Four bosons in a double well, in one dimension

Four bosons (ħ = m = 1) move in the continuum on the whole line, in the potential v(x) = −6 exp(−(x + 1.25)²) − 6 exp(−(x − 1.25)²). They have the Rydberg-dressed repulsion w(r) = 1/[1 + (r/2)⁶]. E is the lowest level, and E′ the second level.

Bounds, including those on v and orbital energies, are rounded outwards (lower ones down, upper ones up). Gaps come from the printed numbers.

Cutting the line at ±5 with Neumann conditions can only lower E, and v ≥ −0.001 outside. With one, two, three or four particles out there, their repulsion dropped and the rest bounded as below, the energy is at least −12.084 − 0.001 = −12.085, −8.752 − 2 × 0.001 = −8.754, −4.586 − 3 × 0.001 = −4.589 or −4 × 0.001 = −0.004. So a lower bound for |x| < 5 holds on the whole line, up to −12.085.

Inside the cuts, orbitals 1 to 4 have energies of at least −4.586, −4.454, −2.342, −1.567. Dropping w gives E ≥ −4 × 4.586 = −18.344.

A preliminary trial state gives E ≤ −14.99. Bazley's inequality w ≥ P[P(w + c)⁻¹P]⁻¹P − c holds for any projection P and shift c > 0. If P keeps the orbital products with energy under the cutoff −14.99 + 6c, all others stay at or above −14.99, and a finite matrix gives the bound. Projected singly, the pairs in the orbitals (1,1,1,1), even or odd under exchange, would trade means for harmonic means:
pair | number | ⟨w⟩ | 1/⟨1/(w + 0.2)⟩ − 0.2
(1,1) even | 6 | 0.682 | 0.449
First order is about −18.344 + 6 × 0.682 ≈ −14.252. The cutoff −13.79 keeps 17 states and gives −15.045. The best trial state's main configurations in the first eight orbitals have these uncertified weights.
orbitals | energy | in that matrix's lowest state | in the best trial state
(1,1,1,1) | −4 × 4.586 = −18.344 | 0.4843 | 0.4866
(1,1,2,2) | −2 × 4.586 − 2 × 4.454 = −18.080 | 0.2263 | 0.2257
(2,2,2,2) | −4 × 4.454 = −17.816 | 0.2223 | 0.2208
(1,1,1,3) | −3 × 4.586 − 2.342 = −16.100 | 0.0450 | 0.0442
(1,2,2,3) | −4.586 − 2 × 4.454 − 2.342 = −15.836 | 0.0086 | 0.0081
(2,2,2,4) | −3 × 4.454 − 1.567 = −14.929 | 0.0079 | 0.0079
(1,1,2,4) | −2 × 4.586 − 4.454 − 1.567 = −15.193 | 0.0047 | 0.0051
all others | – | 0.0009 | 0.0016

Rayleigh–Ritz with walls at ±5 gives upper bounds, and gaps are relative to w's effect, 3.35.
c | cutoff | Neumann states | lower | upper | gap | time
0.2 | −13.79 | 17 | −15.045 | −14.993 | 1.6% | 90 ms
0.5 | −11.99 | 41 | −15.010 | −14.995 | 0.45% | 70 ms
1 | −8.99 | 111 | −14.9998 | −14.9973 | 0.075% | 0.14 s
2 | −2.99 | 499 | −14.99805 | −14.99763 | 0.013% | 0.37 s
3 | 3.01 | 1386 | −14.997727 | −14.997684 | 0.0013% | 1.9 s
So −14.997727 ≤ E ≤ −14.997684. The trial state has ⟨Σw⟩ ≈ 3.00 and largest natural occupations 2.6047, 1.3939, 0.0007, 0.0005, with 2.00 and 2.00 particles nearest to x = −1.25 and 1.25.

The same method encloses the other states.
state | bound without w (inside the cuts) | main orbitals and weight | lower | upper | minus E
second level | −18.212 | (1,1,1,2), 49% | −14.271801 | −14.271762 | [0.725883, 0.725965]
third level | −18.080 | (2,2,2,2), 61% | −14.248419 | −14.248377 | [0.749265, 0.749350]

Other repulsions give:
w | E | E′ − E
0.1/[1 + (r/2)⁶] | [−17.95105, −17.95103] | [0.20707, 0.20711]
0.25/[1 + (r/2)⁶] | [−17.40545, −17.40538] | [0.28084, 0.28098]
0.5/[1 + (r/2)⁶] | [−16.55680, −16.55659] | [0.40621, 0.40656]
1.5/[1 + (r/2)⁶] | [−13.53961, −13.53923] | [1.09094, 1.09208]